Bound states of a waveguide dead end with one lead

· · · · · A → ·
· · · B C D · ·
· · · E F G H ·
I · · J K L M N
O · P Q · R · ·
S T U · · · · ·

The lettered columns are 2, 2, 3, 2, 2, 3, 2 and 2 wide, and the rows, from the top, 3, 3, 3, 3, 3 and 2 high. The arrow continues its row or column to infinity. With hard walls, bound the eigenvalues λₙ of −∇² below the continuum.

Bounds are rounded outwards (lower ones down, upper ones up). Gaps and binding energies come from the printed numbers.

The lead is 3 wide, so the continuum's edge is π²/9 = 1.096623. Cutting off the lead and separating these pieces, with Neumann conditions on all sides that aren't entirely wall, can only lower any level that lies below the edge:

piece | size | hard on | levels/π²
A | 3×3 | left, top | (1/6)² + (1/6)² = 1/18; too high: (1/6)² + (1/2)² = 5/18
BCDEFGJKL | 7×9 | left | (1/14)² + 0 = 1/196; (1/14)² + (1/9)² = 277/15876; (3/14)² + 0 = 9/196; (1/14)² + (2/9)² = 865/15876; (3/14)² + (1/9)² = 925/15876; (3/14)² + (2/9)² = 1513/15876; too high: (1/14)² + (1/3)² = 205/1764
HM | 2×6 | bottom, top | 0 + (1/6)² = 1/36; too high: 0 + (1/3)² = 1/9
IO | 2×6 | left, right, top | too high: (1/2)² + (1/12)² = 37/144
N | 2×3 | right, bottom, top | too high: (1/4)² + (1/3)² = 25/144
PU | 3×5 | bottom, top | 0 + (1/5)² = 1/25; too high: (1/3)² + (1/5)² = 34/225
Q | 2×3 | right, bottom | (1/4)² + (1/6)² = 13/144; too high: (1/4)² + (1/2)² = 5/16
R | 3×3 | left, right, bottom | too high: (1/3)² + (1/6)² = 5/36
S | 2×2 | left, bottom | too high: (1/4)² + (1/4)² = 1/8
T | 2×2 | bottom, top | too high: 0 + (1/2)² = 1/4

With ten values below 1/9, at most ten levels lie there. Hard walls around BCDEFGJKL (7×9, with 130/3969, 277/3969 and 373/3969) prove at least three.

Cut each lead off. A hard wall at the cut raises the levels. A Robin wall with the coefficient κ = √(t − ε), where t is that lead's threshold, can only lower any level that lies below the energy ε. With ε at the edge, finite elements (Lehmann–Goerisch from below, Ritz from above) bracket the count:

lead kept, in widths | Robin levels ≥ | hard levels ≤ | count | time
0 | 0.2571, 0.5459, 0.6887, 0.9030, 0.9923, 1.078, 1.145 | 0.2575, 0.5489, 0.6964, 0.9925, 1.056, 1.081, 1.225 | 6 | 0.4 s
1/2 | 0.2573, 0.5476, 0.6932, 0.9614, 0.9923, 1.078, 1.141 | 0.2574, 0.5479, 0.6941, 0.9925, 1.011, 1.080, 1.189 | 6 | 0.4 s
3/2 | 0.2573, 0.5477, 0.6936, 0.9795, 0.9923, 1.078, 1.130 | 0.2574, 0.5478, 0.6937, 0.9860, 0.9925, 1.079, 1.159 | 6 | 0.4 s

Putting ε at each level gives the lower bounds below, and trial tails that decay at the rate κ give the upper ones. Binding is the edge minus the upper bound.

n | κ | lower | upper | binding/edge | gap/binding
1 | 0.916 | 0.257337 | 0.257339 | 76.5% | 0.00024%
2 | 0.7407 | 0.547748 | 0.547755 | 50.1% | 0.0013%
3 | 0.6347 | 0.693664 | 0.693670 | 36.7% | 0.0015%
4 | 0.3375 | 0.982642 | 0.982659 | 10.4% | 0.015%
5 | 0.3227 | 0.992388 | 0.992400 | 9.50% | 0.012%
6 | 0.1335 | 1.07871 | 1.07877 | 1.63% | 0.34%

So exactly six levels lie below the edge. The maps give the trial probabilities in percent (uncertified), with the sign of ψ, or ± where both signs matter.

n = 1, with under 1% in the lead:
 ·  ·  ·  ·  · <1  ·  ·
 ·  ·  ·  1  6  6  ·  ·
 ·  ·  ·  5 22 29  2  ·
<1  ·  ·  2  9 16  2 <1
<1  · <1 <1  · <1  ·  ·
<1 <1 <1  ·  ·  ·  ·  ·

n = 2, with under 1% in the lead:
  ·   ·   ·   ·   ·  −1   ·   ·
  ·   ·   ·  −5 −16 −11   ·   ·
  ·   ·   ·  −4 −10  ±9  +3   ·
 <1   ·   ·  <1  +2 +27  +9  +1
 <1   ·  <1  <1   ·  +2   ·   ·
 <1  <1  <1   ·   ·   ·   ·   ·

n = 3, with under 1% in the lead:
  ·   ·   ·   ·   ·  −2   ·   ·
  ·   ·   ·  <1  −3 −14   ·   ·
  ·   ·   ·  +9 +12 −15  −5   ·
 <1   ·   · +10 +20  ±5  −5  <1
 <1   ·  <1  <1   ·  <1   ·   ·
 <1  <1  <1   ·   ·   ·   ·   ·

n = 4, with 14% in the lead:
  ·   ·   ·   ·   · +33   ·   ·
  ·   ·   ·  −1  ±2 +22   ·   ·
  ·   ·   ·  −2  −4  −4  −2   ·
 <1   ·   ·  +2  +6  +6  −1  <1
 <1   ·  <1  <1   ·  +1   ·   ·
 <1  <1  <1   ·   ·   ·   ·   ·

n = 5, with under 1% in the lead:
  ·   ·   ·   ·   ·  <1   ·   ·
  ·   ·   · −12 −14  ±3   ·   ·
  ·   ·   ·  −5  ±5 +24  ±1   ·
 <1   ·   ·  <1  ±1 −17 −11  −2
 <1   ·  <1  <1   ·  −5   ·   ·
 <1  <1  <1   ·   ·   ·   ·   ·

n = 6, with 1% in the lead:
  ·   ·   ·   ·   ·  <1   ·   ·
  ·   ·   ·  <1  <1  <1   ·   ·
  ·   ·   ·  <1  <1  <1  <1   ·
 <1   ·   ·  +1  <1  <1  <1  <1
 <1   · +64 +17   ·  <1   ·   ·
 <1  +1 +16   ·   ·   ·   ·   ·